Raising a lower bound with batches of operators: 10 electrons in 7 orbitals of the molecule ON1CO1 with its O1–H5 bond stretched to 1.45 Å

The molecule CH₃NO₂ (SMILES ON1CO1, with its heavy atoms numbered from the left), with its O1–H5 bond stretched from 0.97 to 1.45 Å. Bond lengths in Å: O1–N 1.40. We keep 10 electrons in 7 atom-centred combinations of RHF/6-31G* orbitals, and freeze the other 22. They are 1 = sp(O1), 2 = sp(O1→N), 3 = sp(N→O1), 4 = sp(N), 5 = p(O1), 6 = sp(O1→H5), 7 = s(H5).

Let a_p and b_p remove an up and a down electron from orbital p, and E_pq = a_p†a_q + b_p†b_q. Then H = Σ h_pq E_pq + ½ Σ (pq|rs) (E_pq E_rs − δ_qr E_ps) is defined by these rounded integrals, with h_pq = h_qp and (pq|rs) = (qp|rs) = (rs|pq). Any others are set to zero. That can drop small repulsion integrals, apart from their mean field, which we add to h. With that and the rounding, this H is only a model of the active space. Energies are in millihartree.
h11 = −5921, h22 = −6095, h33 = −4718, h44 = −4154, h55 = −5578, h66 = −5813, h77 = −3230, h12 = −363, h13 = −149, h14 = 65, h15 = 13, h16 = −233, h17 = −150, h23 = −456, h24 = 63, h25 = −4, h26 = −144, h27 = −83, h34 = −381, h35 = 15, h36 = −96, h37 = −20, h45 = 43, h46 = −45, h47 = −8, h67 = −67
(11|11) = 881, (11|22) = 737, (11|33) = 376, (11|44) = 281, (11|55) = 735, (11|66) = 728, (11|77) = 317, (22|22) = 982, (22|33) = 531, (22|44) = 367, (22|55) = 761, (22|66) = 784, (22|77) = 329, (33|33) = 906, (33|44) = 660, (33|55) = 419, (33|66) = 414, (33|77) = 249, (44|44) = 800, (44|55) = 315, (44|66) = 314, (44|77) = 230, (55|55) = 773, (55|66) = 728, (55|77) = 331, (66|66) = 890, (66|77) = 399, (77|77) = 716
(12|12) = 83, (13|13) = 7, (15|15) = 123, (16|16) = 98, (23|23) = 17, (24|24) = 6, (25|25) = 63, (26|26) = 68, (34|34) = 64, (35|35) = 5, (56|56) = 52, (67|67) = 10
(11|12) = −34, (11|13) = 30, (11|16) = −29, (11|17) = 19, (11|23) = −15, (11|24) = −32, (11|26) = −45, (11|27) = 14, (11|34) = 27, (11|36) = 8, (11|67) = −31, (22|12) = 82, (22|13) = 8, (22|14) = −10, (22|17) = 14, (22|23) = 17, (22|24) = −38, (22|26) = 27, (22|27) = 14, (22|34) = 46, (22|36) = 5, (22|37) = −5, (22|67) = −29, (33|12) = 60, (33|13) = −43, (33|14) = −12, (33|16) = −13, (33|17) = 7, (33|23) = 24, (33|24) = 6, (33|26) = 20, (33|27) = 8, (33|34) = 51, (33|36) = −10, (33|37) = −13, (33|45) = −5, (44|12) = 34, (44|13) = −34, (44|14) = −5, (44|15) = −7, (44|23) = −9, (44|24) = 23, (44|26) = 19, (44|27) = 5, (44|35) = −9, (55|12) = 30, (55|13) = 14, (55|14) = −5, (55|16) = 21, (55|17) = 11, (55|24) = −29, (55|26) = 9, (55|27) = 11, (55|34) = 35, (55|36) = 6, (55|67) = −22, (66|12) = 8, (66|13) = 16, (66|14) = −6, (66|16) = 75, (66|17) = 7, (66|24) = −29, (66|26) = 34, (66|27) = 9, (66|34) = 38, (66|36) = 11, (66|46) = −6, (66|67) = −18, (77|12) = −13, (77|13) = 5, (77|16) = 48, (77|17) = −21, (77|24) = −5, (77|26) = 13, (77|34) = 21, (77|36) = 10, (77|47) = −6, (77|67) = 11
(12|13) = −13, (12|14) = −7, (12|16) = −38, (12|17) = 5, (12|23) = 14, (12|26) = 8, (12|36) = −5, (13|26) = −6, (14|34) = −7, (15|25) = 43, (15|35) = 7, (15|56) = 32, (16|17) = −12, (16|23) = −5, (16|26) = 23, (16|27) = −5, (16|36) = 6, (16|67) = 8, (23|26) = 5, (23|34) = 11, (24|34) = −9, (25|34) = −5, (25|56) = 16, (26|34) = 8

E₀ is the lowest energy of this finite-basis H for 10 electrons with total spin 0. ⟨H⟩ is linear in the moments γ_pq = ⟨E_pq⟩ and Γ(pq|rs) = ⟨E_pq E_rs⟩ − δ_qr γ_ps, the spin-free one- and two-electron reduced density matrices (RDMs). As H is real, we can take the state to be real, with γ_pq = γ_qp and Γ(pq|rs) = Γ(rs|pq) = Γ(qp|sr). Minimizing ⟨H⟩ over all values of the moments that meet a chosen set of necessary conditions is a semidefinite program, and gives a lower bound (the variational 2-RDM method, or bootstrap).

Our operators are the excitations E_pq, the triplet excitations M_pq = √6 b_p†a_q, the singlet pairs S_pq = b_q a_p + b_p a_q, the triplet pairs T_pq = √6 a_q a_p, the hole pairs S† and T†, and c_p = √2 a_p and c†. The square roots only clear fractions. Averaging a state over all directions of its spin leaves γ and Γ unchanged, so we always do so, for trial states too. Then γ and Γ determine the averages of our operators' products.

The N-representability conditions that we impose are:
- Sum rules, two for the number of electrons and one for the total spin: Σ γ_pp = 10, Σ_r Γ(pq|rr) = 9γ_pq and Σ_r Γ(pr|rq) = −3γ_pq.
- Box bounds: 0 ≤ γ_pp ≤ 2, 0 ≤ Γ(pp|qq) ≤ 4, and any other γ is within ±1 and Γ within ±2.
- ⟨A†A⟩ ≥ 0 for each single operator A above.
- The square O†O has ⟨O†O⟩ ≥ 0 for every real combination O of the operators in a chosen basis, so that their moment matrix ⟨A†B⟩ is positive semidefinite. It has a block for each type of operator, and the constant 1 counts as type E. Complete blocks give the P (S, T), Q (S†, T†) and G (E, M) conditions.

This H is small enough to diagonalize, so we do that first. To make a trial state, we take the main kets of the exact lowest state, and optimize and round their amplitudes. This trial state, which we don't normalize, gives an upper bound. In its kets, pq creates the singlet pair a_p†b_q† + a_q†b_p†, and pp creates a_p†b_p†.
ψ = 50|11 23 44 55 67⟩ + 46|11 22 44 55 67⟩ + 46|11 23 44 55 66⟩ + 38|11 22 44 55 66⟩ + 35|11 33 44 55 66⟩ + 32|11 33 44 55 67⟩ + 21|11 22 44 55 77⟩ + 18|11 23 44 55 77⟩ + 10|11 33 44 55 77⟩ − 4|11 27 44 55 66⟩ − 4|11 37 44 55 66⟩ − 4|17 22 44 55 66⟩ − 4|17 23 44 55 66⟩ − 3|11 22 33 55 67⟩ − 3|11 23 47 55 66⟩ + 3|11 26 37 44 55⟩ − 3|11 33 47 55 66⟩ − 2|11 22 33 55 66⟩ − 2|11 22 34 55 66⟩ − 2|11 22 47 55 66⟩ − 2|11 24 33 55 67⟩ + 2|11 26 44 55 77⟩ + 2|11 36 44 55 77⟩ − 2|13 22 44 55 66⟩ − 2|13 22 44 55 67⟩ − 2|16 22 44 55 77⟩ − 2|16 23 44 55 77⟩ − 2|17 33 44 55 66⟩ − 2|22 33 44 55 66⟩ − 2|22 33 44 55 67⟩ − 2|22 44 55 66 77⟩ − 2|23 44 55 66 77⟩ − |11 24 33 55 77⟩ − |12 33 44 55 67⟩ − |16 33 44 55 77⟩
Its energy is U ≈ −30424.185, and its correlation energy, counted from the determinant of its most occupied natural orbitals, is 79. The orbitals hold 1.99, 1.12, 0.89, 1.99, 2.00, 1.25 and 0.77 electrons, each rounded separately. By the gap we mean U minus the lower bound, and by a gain or loss a rise or fall of the lower bound. We also solve with complete blocks beforehand, and use that bound and E₀ to judge our progress and decide when to stop.

We start from 99 operators, and add 21 by a quick search that, after each solve, takes the candidate with the highest estimated gain per operator. That gives this basis:
Complete blocks: c, c†
Block E: all but E14, E24, E34, E35, E41, E45, E51, E54, E56, E57, E64, E65, E67, E71, E72, E73, E75 and E76
Block M: M11, M12, M13, M16, M21, M22, M23, M26, M31, M32, M33, M36, M41, M42, M43, M44, M47, M53, M55, M61, M62, M63, M66, M74, M77
Block S: all but S14, S15, S17, S24, S25, S27, S34, S35, S37, S45, S46, S56 and S57
Block S†: all but S14†, S15†, S25†, S34†, S35†, S37†, S45†, S46†, S56† and S57†
Block T: T12, T13, T16, T23, T26, T27, T36, T47
Block T†: T12†, T13†, T16†, T17†, T23†, T26†, T36†, T47†
The bound is then −30507.8.

For a large molecule, one solve for each operator is too slow, so here we add batches of up to 8. A candidate is an operator or small group that would give its block a negative eigenvalue at the minimizer, and its square is that of the lowest eigenvector. In each round we shortlist up to 80 candidates, by cheap estimates that use ψ. Choices are made before rounding, and ties or very near ties are broken arbitrarily. Gains, losses and computed bounds follow from the rounded gaps, so a very small gain or loss shows as zero. Moments, matrix entries, weights and other diagnostics are each rounded from unrounded values, so they can disagree in the last digits, or show as zero when small. Numbers are computed in floating point unless they are called proved. Proved bounds are rounded outwards, and the windows between them come from the printed numbers, as do percentages. By the minimizer we mean the optimal moments, taken near their analytic centre if they aren't unique.

If a square averages to −v at the minimizer, forcing it up to zero should raise the bound by about kv²/2, where k is its stiffness. A new operator often gains more than that, since it allows other squares too. One extra solve gives the stiffness of every square: 1/k = gᵀ(∇²Φ)⁻¹g, where g is the gradient of that average with respect to the independent moments, and Φ = −μ Σ log det is the interior-point solver's barrier, summed over the blocks and scalar inequalities, at the central path's point with μ = gap/200.

Candidates can overlap, if they push the minimizer the same way. With C_ij = g_iᵀ(∇²Φ)⁻¹g_j, the overlap of two is C_ij/√(C_ii C_jj), and a batch's joint estimate is the maximum of w·v − wᵀCw/2 over weights w ≥ 0. We fill batches in several ways: by violation per operator, by estimate per operator, by whatever adds most to the joint estimate per operator, and by estimate within each of the two most promising blocks, if that gives a full batch that is new. To offset the factors √6, we divide the violations in blocks M, T and T† by 3 before comparing them. We then solve again for each batch and keep the best. The gains of single candidates and pairs are shown only for comparison, and the pairs are mostly those with the lowest and highest overlaps.

The dual solution is a certificate: it writes ⟨H⟩ as the bound plus nonnegative terms, such as weighted squares. A term's slack is its value in ψ, so the slacks add up to the gap and show where the bound, or ψ, falls short. In a tight certificate, an operator's square can therefore have a large weight only if the operator nearly annihilates ψ. A certificate's split into squares isn't unique, so squares that we quote in different places can come from different splits.

Round 1. The gap is 83.6.
Slack in each block or other part of the certificate, leaving out any that rounds to zero: box bounds 13, E 23, M 5, S 5, S† 24, T 5, T† 1, c† 8.
The candidates in any of the batches:
add | lowest eigenvector of the enlarged matrix | eigenvalue −v | eigenvector's square in ψ | k | kv²/2 | gain
E14 | 0.7 E14 + 0.4 E16 + 0.4 E55 − 0.2 E66 + … | −0.44 | 0.059 | 4.1 | 0.4 | 3.9
E24 | 0.4 E43 + 0.3 E22 − 0.3 E42 − 0.3 E24 + … | −0.077 | 0.079 | 530 | 1.6 | 6.6
E67 | 0.6 E67 − 0.5 E55 + 0.4 E44 − 0.2 E22 + … | −1.1 | 0.16 | 1.5 | 0.9 | 48.0
E76 | 0.6 E76 − 0.5 E55 + 0.4 E44 − 0.3 E22 + … | −1.0 | 0.27 | 1.3 | 0.7 | 29.9
M37 | 0.6 M36 − 0.6 M37 + 0.4 M26 − 0.2 M55 + … | −0.57 | 0.21 | 0.24 | <0.1 | 0.9
M46 | 0.7 M46 − 0.6 M47 + 0.2 M66 − 0.2 M11 + … | −2.2 | 0.03 | 0.14 | 0.3 | 5.5
M67 | 0.7 M67 − 0.4 M44 − 0.4 M23 − 0.3 M32 + … | −1.6 | 0.07 | 0.42 | 0.5 | 27.7
S17 | 0.7 S77 − 0.4 S17 − 0.3 S67 + 0.3 S36 + … | −0.15 | 0.043 | 190 | 2.1 | 5.3
S24 | 0.7 S23 − 0.5 S33 − 0.4 S22 + 0.2 S24 + … | −0.064 | 0.10 | 390 | 0.8 | 2.1
S27 | 0.6 S27 − 0.6 S26 + 0.4 S36 + 0.2 S77 + … | −0.65 | 0.083 | 58 | 12 | 8.1
S37† | 0.6 S37† + 0.6 S36† + 0.4 S26† + 0.3 S27† + … | −0.43 | 0.013 | 0.44 | <0.1 | 0.5
S46† | 0.7 S46† + 0.7 S47† − 0.2 S66† − 0.1 S16† + … | −1.1 | 0.01 | 0.49 | 0.3 | 3.2
T14† | 0.7 T14† − 0.7 T16† − 0.2 T47† − 0.1 T23† + … | −0.26 | 0.003 | 5.0 | 0.2 | 0.6
T24† | 0.7 T24† + 0.3 T47† + 0.3 T26† − 0.3 T16† + … | −0.17 | 0.034 | 76 | 1.1 | 2.4
T27† | 0.6 T12† + 0.4 T36† − 0.3 T27† + 0.3 T23† + … | −0.10 | 0.022 | 110 | 0.6 | 0.7
T34† | 0.7 T34† + 0.6 T13† + 0.2 T36† + 0.2 T47† + … | −0.12 | 0.009 | 140 | 1.0 | 4.0
T35† | 0.7 T35† + 0.5 T36† + 0.3 T26† − 0.3 T23† + … | −0.37 | 0.050 | 0.82 | 0.1 | 1.8
T37† | 0.7 T36† + 0.5 T37† + 0.3 T12† + 0.3 T26† + … | −0.49 | 0.093 | 0.62 | 0.1 | 0.3
T46† | 0.7 T46† + 0.7 T47† − 0.2 T16† + 0.06 T36† + … | −1.1 | <0.01 | 0.48 | 0.3 | 1.4
T67† | 0.7 T67† + 0.6 T47† + 0.3 T17† + 0.2 T26† + … | −0.38 | 0.011 | 51 | 3.7 | 6.8
Some pairs of them:
one | other | overlap | gain from both
M37 | S46† | −0.99 | 37.9
M46 | S46† | 0.99 | 6.4
M46 | T46† | 0.99 | 6.5
S24 | S37† | 0.00 | 2.6
The batches:
filled by | candidates | sum of estimates | joint estimate | gain
most violated | E67; S46†; E76; M46; S27; M67; E14; S37† | 15.1 | 14 | 60.6
highest estimates | S27; T67†; S17; E24; T24†; E67; T34†; S24 | 23.2 | 20 | 59.5
best joint estimate | S27; T67†; S17; T27†; E24; E67; M37; S46† | 21.2 | 34 | 62.9
block T† only | T67†; T24†; T34†; T27†; T46†; T14†; T37†; T35† | 7.1 | 7.7 | 40.4
We keep E24, E67, M37, S17, S27, S46†, T27† and T67†. The new certificate has E67 in the square of E77 + 0.85 E67 + 0.58 E17 − 2.23 + …, with weight 66.

Round 2. The gap is 20.73.
The candidates in any of the batches:
add | eigenvector | −v | in ψ | k | kv²/2 | gain
E14 | 0.7 E14 + 0.7 E16 + 0.07 E55 − 0.05 E44 + … | −0.14 | 0.007 | 2.3 | 0.02 | 0.33
E56 | 0.7 E56 + 0.4 E23 + 0.4 E33 − 0.2 E77 + … | −0.10 | 0.015 | 0.10 | <0.01 | 0.04
E72 | 0.7 E52 − 0.4 E72 − 0.4 E13 − 0.3 E62 + … | −0.076 | 0.031 | 6.9 | 0.02 | 0.36
M14 | 0.7 M14 − 0.7 M16 + 0.1 M11 − 0.1 M44 + … | −0.14 | 0.014 | 1.5 | 0.01 | 0.17
M17 | 0.7 M17 − 0.5 M32 + 0.4 M33 − 0.3 M55 + … | −0.12 | 0.013 | 6.0 | 0.04 | 0.22
M24 | 0.6 M43 + 0.5 M53 − 0.4 M23 + 0.1 M24 + … | −0.038 | 0.032 | 260 | 0.19 | 0.47
M27 | 0.5 M27 + 0.5 M37 − 0.4 M36 − 0.4 M26 + … | −0.074 | 0.017 | 61 | 0.17 | 0.30
M46 | 0.7 M46 − 0.6 M11 + 0.4 M55 + 0.08 M66 + … | −0.34 | 0.008 | 0.30 | 0.02 | 0.26
M64 | 0.6 M11 − 0.5 M64 − 0.5 M55 − 0.3 M74 + … | −0.20 | 0.091 | 0.56 | 0.01 | 0.25
M67 | 0.8 M67 − 0.4 M32 − 0.3 M22 + 0.2 M23 + … | −0.19 | 0.025 | 29 | 0.52 | 3.16
M71 | 0.3 M55 − 0.3 M43 − 0.3 M11 − 0.3 M71 + … | −0.066 | 0.048 | 27 | 0.06 | 0.50
S24 | 0.7 S23 − 0.5 S33 − 0.4 S22 + 0.08 S24 + … | −0.0059 | 0.021 | 3000 | 0.05 | 0.20
S37 | 0.6 S37 + 0.4 S26 − 0.3 S27 − 0.3 S36 + … | −0.059 | 0.029 | 62 | 0.11 | 0.21
S14† | 0.7 S14† + 0.7 S16† − 0.1 S36† + 0.1 S66† + … | −0.16 | 0.002 | 2.0 | 0.03 | 0.21
S25† | 0.7 S25† − 0.5 S27† − 0.3 S26† + 0.3 S36† + … | −0.12 | 0.031 | 0.081 | <0.01 | 0.09
S35† | 0.7 S35† + 0.4 S26† + 0.4 S36† − 0.3 S12† + … | −0.10 | 0.005 | 0.15 | <0.01 | 0.35
S37† | 0.6 S37† + 0.4 S27† + 0.4 S26† − 0.3 S66† + … | −0.11 | 0.021 | 0.13 | <0.01 | 1.16
S56† | 0.7 S56† + 0.4 S26† + 0.3 S66† + 0.3 S55† + … | −0.094 | 0.0050 | 0.052 | <0.01 | 0.01
T14† | 0.7 T14† − 0.7 T16† − 0.2 T36† + 0.2 T27† + … | −0.14 | 0.007 | 2.6 | 0.03 | 0.16
T24† | 0.7 T24† − 0.6 T67† + 0.2 T12† − 0.2 T16† + … | −0.036 | 0.0059 | 55 | 0.04 | 0.31
T34† | 0.8 T34† + 0.4 T36† − 0.3 T27† + 0.2 T12† + … | −0.050 | 0.020 | 110 | 0.14 | 0.89
T35† | 0.7 T35† + 0.5 T36† − 0.3 T27† + 0.2 T12† + … | −0.18 | 0.031 | 0.19 | <0.01 | 0.32
T37† | 0.6 T12† + 0.4 T37† + 0.3 T36† − 0.3 T13† + … | −0.045 | 0.011 | 110 | 0.11 | 0.68
T45† | 0.7 T45† − 0.6 T47† + 0.4 T23† − 0.1 T36† + … | −0.061 | 0.0044 | 0.047 | <0.01 | 0.01
T46† | 0.8 T46† − 0.4 T16† + 0.3 T17† + 0.2 T36† + … | −0.034 | 0.0053 | 220 | 0.13 | 0.39
T56† | 0.7 T56† + 0.5 T67† − 0.3 T17† + 0.2 T26† + … | −0.080 | 0.0029 | 0.045 | <0.01 | 0.03
Some pairs of them:
one | other | overlap | gain from both
E14 | M46 | 0.99 | 0.64
M24 | T34† | 0.11 | 1.32
M46 | T14† | 0.99 | 0.37
S56† | T56† | −0.29 | 0.14
The batches:
filled by | candidates | sum of estimates | joint estimate | gain
most violated | S14†; E14; S25†; S37†; M46; E56; S35†; S56† | 0.07 | 0.03 | 2.62
highest estimates | M67; M24; M27; T34†; T46†; T37†; S37; M71 | 1.43 | 1.0 | 6.20
best joint estimate | M67; M24; T46†; T34†; S24; M27; M17; E72 | 1.26 | 1.1 | 6.20
block M only | M67; M24; M27; M71; M17; M46; M14; M64 | 1.02 | 0.84 | 6.10
block T† only | T34†; T46†; T37†; T24†; T14†; T35†; T56†; T45† | 0.45 | 0.41 | 3.22
We keep E72, M17, M24, M27, M67, S24, T34† and T46†. The operator E72 + 1.3 E62 puts an electron into the bonding combination of s(H5) and sp(O1→H5), φ7 + 1.3φ6 (where φ_p is orbital p), which already holds 1.90 electrons. So its square averages to only 0.16 in ψ, against 0.71 for E72 alone.

Round 3. The gap is 14.53.
Slack by part: E 5.9, M 2.4, S 0.8, S† 3.8, T† 1.4, c† 0.2.
Terms with most slack, taking at most one from each block: the square of E33 + 0.86 E44 + 0.46 E23 − 2.71 + … with weight 235 has 2.3; the square of S55† + 0.84 S11† + 0.71 S77† + 0.67 S67† + … with weight 41 has 1.7.
The candidates in any of the batches:
add | eigenvector | −v | in ψ | k | kv²/2 | gain
E35 | 0.5 E25 + 0.4 E35 + 0.4 E37 + 0.3 E27 + … | −0.034 | 0.015 | 0.19 | <0.01 | 0.15
E51 | 0.7 E51 − 0.5 E47 − 0.3 E23 − 0.2 E42 + … | −0.055 | 0.0051 | 1.2 | <0.01 | 0.14
E56 | 0.7 E56 + 0.4 E23 + 0.4 E33 − 0.2 E77 + … | −0.067 | 0.011 | 0.066 | <0.01 | 0.01
E64 | 0.5 E13 − 0.4 E52 + 0.4 E15 − 0.4 E64 + … | −0.030 | 0.021 | 0.53 | <0.01 | 0.34
E65 | 0.5 E33 + 0.4 E23 + 0.4 E15 + 0.1 E65 + … | −0.013 | 0.014 | 1.6 | <0.01 | 0.02
E71 | 0.5 E43 − 0.4 E52 − 0.3 E42 + 0.2 E71 + … | −0.0092 | 0.0074 | 19 | <0.01 | 0.28
E73 | 0.6 E52 + 0.6 E73 − 0.3 E53 − 0.2 E72 + … | −0.061 | 0.011 | 0.41 | <0.01 | 0.41
E76 | 0.5 E77 − 0.4 E52 − 0.4 E66 − 0.3 E76 + … | −0.029 | 0.0087 | 1.5 | <0.01 | 2.72
M52 | 0.7 M52 + 0.4 M13 − 0.3 M63 + 0.3 M62 + … | −0.13 | 0.010 | 0.026 | <0.01 | 0.15
M57 | 0.7 M57 + 0.4 M67 − 0.3 M23 + 0.3 M16 + … | −0.16 | 0.005 | 0.013 | <0.01 | 0.00
M64 | 0.5 M55 − 0.4 M32 − 0.4 M44 − 0.2 M64 + … | −0.0082 | 0.014 | 36 | <0.01 | 0.12
M71 | 0.5 M11 + 0.4 M16 + 0.4 M43 + 0.2 M71 + … | −0.018 | 0.013 | 14 | <0.01 | 0.48
M76 | 0.5 M76 + 0.5 M32 − 0.4 M33 + 0.3 M66 + … | −0.046 | 0.011 | 0.64 | <0.01 | 1.01
S34 | 0.7 S77 − 0.3 S67 − 0.3 S34 + 0.3 S24 + … | −0.0079 | 0.012 | 18 | <0.01 | 0.00
S46 | 0.6 S23 + 0.5 S77 − 0.4 S33 + 0.08 S46 + … | −0.0017 | 0.0094 | 5800 | 0.01 | 0.04
S35† | 0.7 S35† + 0.4 S26† − 0.4 S12† + 0.3 S36† + … | −0.065 | 0.0037 | 0.10 | <0.01 | 0.18
S56† | 0.7 S56† − 0.4 S17† − 0.3 S16† + 0.3 S55† + … | −0.065 | 0.0026 | 0.034 | <0.01 | 0.01
T14† | 0.7 T14† + 0.4 T67† − 0.4 T36† + 0.3 T27† + … | −0.045 | 0.018 | 43 | 0.04 | 0.19
T24† | 0.6 T24† − 0.4 T34† + 0.3 T23† − 0.3 T47† + … | −0.015 | 0.0037 | 740 | 0.08 | 0.54
T25† | 0.7 T25† + 0.5 T36† + 0.3 T26† − 0.3 T27† + … | −0.032 | 0.021 | 0.14 | <0.01 | 0.00
T35† | 0.7 T35† + 0.5 T36† − 0.3 T27† + 0.2 T12† + … | −0.13 | 0.028 | 0.14 | <0.01 | 0.43
T37† | 0.6 T47† + 0.5 T17† + 0.4 T27† + 0.3 T37† + … | −0.016 | 0.0028 | 2200 | 0.28 | 0.67
T45† | 0.7 T45† + 0.5 T23† − 0.3 T46† − 0.2 T26† + … | −0.047 | 0.0036 | 0.060 | <0.01 | 0.02
T56† | 0.7 T56† − 0.5 T17† − 0.3 T16† + 0.2 T36† + … | −0.050 | 0.0025 | 0.042 | <0.01 | 0.00
T57† | 0.7 T57† + 0.4 T17† − 0.3 T67† + 0.3 T36† + … | −0.044 | 0.0080 | 0.054 | <0.01 | 0.01
Some pairs of them:
one | other | overlap | gain from both
E51 | E76 | −0.68 | 2.89
E56 | S35† | 0.78 | 0.19
E76 | T25† | 0.00 | 2.72
M52 | S35† | 0.63 | 0.23
The batches:
filled by | candidates | sum of estimates | joint estimate | gain
most violated | E56; S56†; S35†; E73; E51; M57; T35†; M52 | 0.00 | <0.01 | 1.19
highest estimates | T37†; T24†; T14†; S46; M71; E51; M64; T35† | 0.41 | 0.42 | 2.14
best joint estimate | T37†; T24†; T14†; S46; E51; E76; M76; S34 | 0.41 | 0.43 | 4.62
block T† only | T37†; T24†; T14†; T35†; T25†; T45†; T56†; T57† | 0.40 | 0.41 | 1.86
block E only | E51; E71; E73; E76; E64; E56; E65; E35 | 0.00 | 0.01 | 4.20
We keep E51, E76, M76, S34, S46, T14†, T24† and T37†. The operator E76 − 1.3 E77 takes an electron from the antibonding combination of sp(O1→H5) and s(H5), φ6 − 1.3φ7, which holds only 0.11 electrons. So its square averages to only 0.47 in ψ, against 1.9 for E76 alone. The new certificate has E76 in the square of E77 + 0.5 E67 + 0.22 E11 − 0.22 E76 − 1.79 + …, with weight 258, and its cross terms with E76 supply −25 of the coefficient −62 of Γ(11|67) in ⟨H⟩.

Round 4. The gap is 9.91.
The candidates in any of the batches:
add | eigenvector | −v | in ψ | k | kv²/2 | gain
E34 | 0.7 E52 − 0.4 E24 − 0.4 E34 + 0.2 E47 + … | −0.021 | 0.0076 | 90 | 0.02 | 0.22
E35 | 0.5 E25 + 0.4 E35 + 0.3 E37 − 0.3 E43 + … | −0.031 | 0.016 | 0.15 | <0.01 | 0.12
E45 | 0.7 E53 + 0.7 E45 + 0.1 E46 + 0.09 E77 + … | −0.073 | 0.0037 | 0.48 | <0.01 | 0.02
E56 | 0.7 E56 + 0.4 E23 − 0.3 E77 + 0.3 E33 + … | −0.049 | 0.0060 | 0.039 | <0.01 | 0.00
E57 | 0.7 E57 + 0.4 E22 + 0.3 E33 − 0.2 E47 + … | −0.034 | 0.0059 | 0.030 | <0.01 | 0.01
E65 | 0.4 E33 − 0.4 E77 + 0.4 E23 + 0.1 E65 + … | −0.0065 | 0.0077 | 1.7 | <0.01 | 0.01
E71 | 0.5 E52 + 0.4 E77 − 0.3 E43 − 0.1 E71 + … | −0.0041 | 0.0050 | 22 | <0.01 | 0.39
E73 | 0.6 E73 + 0.6 E52 − 0.3 E53 − 0.3 E72 + … | −0.053 | 0.010 | 0.19 | <0.01 | 0.54
M25 | 0.7 M53 + 0.4 M42 − 0.4 M12 + 0.05 M25 + … | −0.0060 | 0.011 | 24 | <0.01 | 0.02
M34 | 0.5 M53 + 0.4 M47 + 0.3 M24 + 0.3 M34 + … | −0.028 | 0.013 | 0.032 | <0.01 | 0.28
M35 | 0.6 M53 − 0.3 M12 + 0.3 M16 − 0.04 M35 + … | −0.0050 | 0.012 | 4.7 | <0.01 | 0.01
M45 | 0.7 M53 − 0.7 M45 − 0.1 M47 + 0.05 M55 + … | −0.21 | 0.009 | 0.13 | <0.01 | 0.01
M71 | 0.5 M11 + 0.5 M47 − 0.3 M53 + 0.2 M71 + … | −0.010 | 0.0061 | 0.60 | <0.01 | 0.19
M72 | 0.6 M12 − 0.5 M53 − 0.3 M43 + 0.2 M72 + … | −0.012 | 0.0066 | 0.21 | <0.01 | 0.16
M73 | 0.8 M53 − 0.4 M12 − 0.3 M13 − 0.3 M73 + … | −0.029 | 0.015 | 0.034 | <0.01 | 0.03
S14 | 0.7 S23 − 0.5 S33 − 0.4 S22 − 0.017 S14 + … | −0.00052 | 0.0085 | 4500 | <0.01 | 0.00
S37 | 0.5 S77 + 0.4 S23 + 0.4 S37 − 0.3 S67 + … | −0.0039 | 0.0049 | 450 | <0.01 | 0.02
S14† | 0.7 S14† − 0.4 S67† + 0.3 S26† − 0.2 S77† + … | −0.013 | 0.0028 | 0.21 | <0.01 | 0.04
S15† | 0.7 S15† − 0.5 S17† + 0.3 S55† + 0.2 S36† + … | −0.024 | 0.0037 | 0.048 | <0.01 | 0.02
S25† | 0.7 S25† − 0.4 S26† + 0.3 S24† − 0.3 S22† + … | −0.017 | 0.0033 | 0.050 | <0.01 | 0.03
S34† | 0.7 S34† + 0.7 S55† − 0.04 S67† + 0.03 S33† + … | −0.15 | 0.004 | 2.2 | 0.02 | 0.37
S35† | 0.7 S35† + 0.5 S26† + 0.3 S36† − 0.2 S22† + … | −0.039 | 0.0050 | 0.039 | <0.01 | 0.05
S37† | 0.5 S37† − 0.5 S55† − 0.5 S44† + 0.3 S27† + … | −0.038 | 0.010 | 0.022 | <0.01 | 0.27
S45† | 0.7 S45† − 0.5 S22† − 0.3 S23† + 0.2 S26† + … | −0.052 | 0.0027 | 0.061 | <0.01 | 0.03
S56† | 0.7 S56† + 0.5 S55† + 0.4 S66† + 0.2 S26† + … | −0.040 | 0.0054 | 0.016 | <0.01 | 0.00
Some pairs of them:
one | other | overlap | gain from both
E34 | M34 | 0.75 | 0.45
M34 | M35 | −0.92 | 0.33
S14 | S14† | 0.91 | 0.07
The batches:
filled by | candidates | sum of estimates | joint estimate | gain
most violated | S34†; E45; M45; E73; S45†; E56; S56†; S35† | 0.02 | 0.03 | 1.18
highest estimates | S34†; E34; S37; M45; E45; S14; M25; E73 | 0.04 | 0.05 | 1.20
best joint estimate | S34†; E34; M35; S37; M72; M73; M71; M34 | 0.04 | 0.09 | 1.06
block S† only | S34†; S45†; S35†; S14†; S37†; S15†; S56†; S25† | 0.02 | 0.03 | 1.12
block E only | E34; E45; E73; E71; E35; E56; E65; E57 | 0.02 | 0.02 | 1.30
We keep E34, E35, E45, E56, E57, E65, E71 and E73. The operator E71 + 1.3 E61 puts an electron into the bonding combination of s(H5) and sp(O1→H5), φ7 + 1.3φ6, which already holds 1.90 electrons. So its square averages to only 0.29 in ψ, against 1.2 for E71 alone.

Round 5. The gap is 8.61.
Slack by part: E 4.0, M 1.2, S 0.5, S† 1.8, T† 1.0, c† 0.1.
Terms with most slack: the square of S11† + 0.87 S55† + 0.36 S22† + 0.35 S66† + … with weight 68 has 1.1; the square of E33 + 0.61 E44 + 0.55 E12 − 1.49 + … with weight 129 has 1.0; the square of S23 − 0.72 S33 − 0.56 S22 + 0.22 S67 + … with weight 29 has 0.43.
The candidates in any of the batches:
add | eigenvector | −v | in ψ | k | kv²/2 | gain
E41 | 0.7 E51 − 0.7 E41 − 0.06 E44 − 0.06 E47 + … | −0.023 | 0.0015 | 5.3 | <0.01 | 0.17
E54 | 0.7 E54 − 0.3 E43 − 0.3 E13 + 0.2 E42 + … | −0.056 | 0.0016 | 15 | 0.02 | 0.17
E64 | 0.6 E53 − 0.5 E52 − 0.4 E64 − 0.3 E56 + … | −0.032 | 0.019 | 3.6 | <0.01 | 0.20
M34 | 0.5 M33 − 0.4 M47 + 0.3 M17 − 0.2 M34 + … | −0.0082 | 0.0065 | 970 | 0.03 | 0.11
M46 | 0.7 M46 − 0.5 M53 − 0.2 M43 + 0.2 M12 + … | −0.011 | 0.0044 | 100 | 0.01 | 0.04
M52 | 0.7 M52 + 0.5 M43 − 0.5 M42 + 0.1 M53 + … | −0.037 | 0.0022 | 18 | 0.01 | 0.05
M54 | 0.7 M54 + 0.4 M43 − 0.4 M42 + 0.2 M11 + … | −0.12 | 0.002 | 0.75 | 0.01 | 0.11
M56 | 0.7 M56 − 0.6 M47 + 0.2 M67 + 0.1 M17 + … | −0.053 | 0.0045 | 3.1 | <0.01 | 0.01
M64 | 0.4 M53 + 0.4 M16 − 0.4 M11 + 0.1 M64 + … | −0.0046 | 0.0070 | 310 | <0.01 | 0.04
M71 | 0.6 M11 − 0.4 M44 + 0.3 M47 + 0.1 M71 + … | −0.0081 | 0.0046 | 1400 | 0.05 | 0.22
M72 | 0.5 M12 + 0.4 M23 + 0.3 M42 + 0.1 M72 + … | −0.0026 | 0.0051 | 2600 | 0.01 | 0.08
S14 | 0.6 S77 − 0.5 S23 − 0.4 S67 + 0.023 S14 + … | −0.0010 | 0.0084 | 17000 | 0.01 | 0.03
S37 | 0.6 S23 + 0.4 S77 − 0.4 S33 + 0.3 S37 + … | −0.0018 | 0.0037 | 3500 | 0.01 | 0.03
S14† | 0.7 S14† − 0.6 S66† − 0.2 S67† + 0.1 S55† + … | −0.014 | 0.0023 | 50 | <0.01 | 0.11
S25† | 0.7 S25† + 0.7 S44† + 0.1 S24† − 0.1 S66† + … | −0.045 | 0.0005 | 5.9 | 0.01 | 0.04
S34† | 0.8 S34† + 0.3 S66† − 0.3 S77† − 0.2 S44† + … | −0.0093 | 0.0031 | 640 | 0.03 | 0.35
S35† | 0.7 S35† − 0.7 S44† − 0.2 S24† − 0.09 S66† + … | −0.051 | 0.0008 | 5.0 | 0.01 | 0.03
S37† | 0.6 S44† − 0.5 S37† − 0.4 S27† − 0.3 S26† + … | −0.012 | 0.0037 | 520 | 0.04 | 0.18
S45† | 0.7 S45† + 0.6 S66† + 0.2 S26† − 0.1 S77† + … | −0.076 | 0.0070 | 0.52 | <0.01 | 0.04
S56† | 0.7 S56† − 0.4 S47† − 0.3 S46† − 0.3 S17† + … | −0.019 | 0.0008 | 13 | <0.01 | 0.01
S57† | 0.7 S57† + 0.5 S44† + 0.5 S46† − 0.2 S66† + … | −0.039 | 0.0013 | 6.2 | <0.01 | 0.01
T35† | 0.7 T35† − 0.4 T34† − 0.4 T14† − 0.3 T24† + … | −0.029 | 0.0006 | 43 | 0.02 | 0.27
T56† | 0.7 T56† − 0.5 T46† − 0.4 T47† − 0.2 T67† + … | −0.026 | 0.0007 | 25 | 0.01 | 0.03
Some pairs of them:
one | other | overlap | gain from both
M34 | S37† | 0.69 | 0.29
S14 | S14† | −0.23 | 0.13
S25† | S35† | 0.96 | 0.06
S35† | S37† | 0.00 | 0.21
The batches:
filled by | candidates | sum of estimates | joint estimate | gain
most violated | S45†; E54; S35†; S25†; S57†; M54; E64; E41 | 0.05 | 0.03 | 0.60
highest estimates | M71; S37†; M34; S34†; E54; T35†; M52; T56† | 0.21 | 0.15 | 0.94
best joint estimate | M71; S34†; S37†; E54; M52; S14; S37; M46 | 0.18 | 0.17 | 0.85
block M only | M71; M34; M52; M72; M46; M54; M56; M64 | 0.12 | 0.10 | 0.64
block S† only | S37†; S34†; S35†; S25†; S14†; S57†; S56†; S45† | 0.09 | 0.08 | 0.82
We keep E54, M34, M52, M71, S34†, S37†, T35† and T56†. Since E54 puts an electron into the nearly full p(O1), it nearly annihilates ψ, and its square averages to about 0 there. The new certificate has E54 in the square of E33 + 0.95 E44 − 0.78 E54 − 3.84 + …, with weight 15.

With 40 operators added, the bound is −30431.86 and the gap is 7.67. We stop here, because little is left to gain in this way.

To judge what completing one block would gain, we can add up kv²/2 over the negative eigenvectors that it would have at the last minimizer:
block | lowest eigenvalue | Σ kv²/2 | gain
E | −0.011 | <0.01 | 0.22
M | −0.035 | <0.01 | 0.36
S | −0.0042 | <0.01 | 0.04
S† | −0.036 | <0.01 | 0.35
T | 0.010 | 0 | 0.00
T† | −0.011 | <0.01 | 0.14
Completing every block, which gives all of P, Q and G, would leave a gap of 6.86. Adding the T1 and T2 conditions as well, ⟨O†O + OO†⟩ ≥ 0 for every cubic O, would leave 3.31.

The sum-of-squares certificate for the conditions that we chose, rounded to rational numbers and verified in exact arithmetic, proves E₀ ≥ −30431.86. These are some of its main squares:
weight | operator | slack
355 | E33 + 0.51 E23 + 0.51 E44 − 1.89 + … | 0.7
292 | E77 + 0.45 E67 + 0.23 E44 − 1.48 + … | 0.8
171 | M11 + 0.49 M22 + 0.4 M66 + 0.33 M77 + … | 0.2
36 | S23 − 0.72 S33 − 0.56 S22 − 0.14 S66 + … | 0.4
36 | M22 − 0.59 M23 + 0.5 M32 + 0.47 M66 + … | 0.1
18 | M33 + 0.74 M23 − 0.64 M42 + 0.52 M66 + … | 0.1
To see why E77 and the constant go together, note that E77|11 23 44 55 67⟩ = |11 23 44 55 67⟩. So this ket of ψ is annihilated by E77 − 1. Its square averages to 0.34 in ψ, against 0.87 for E77 alone.

With the trial state, we have proved −30431.86 ≤ E₀ ≤ −30424.18, a window of 7.68, or 10% of ψ's correlation energy. Our earlier diagonalization gave E₀ ≈ −30427.40, so the lower bound is off by 4.46 and the upper by 3.22.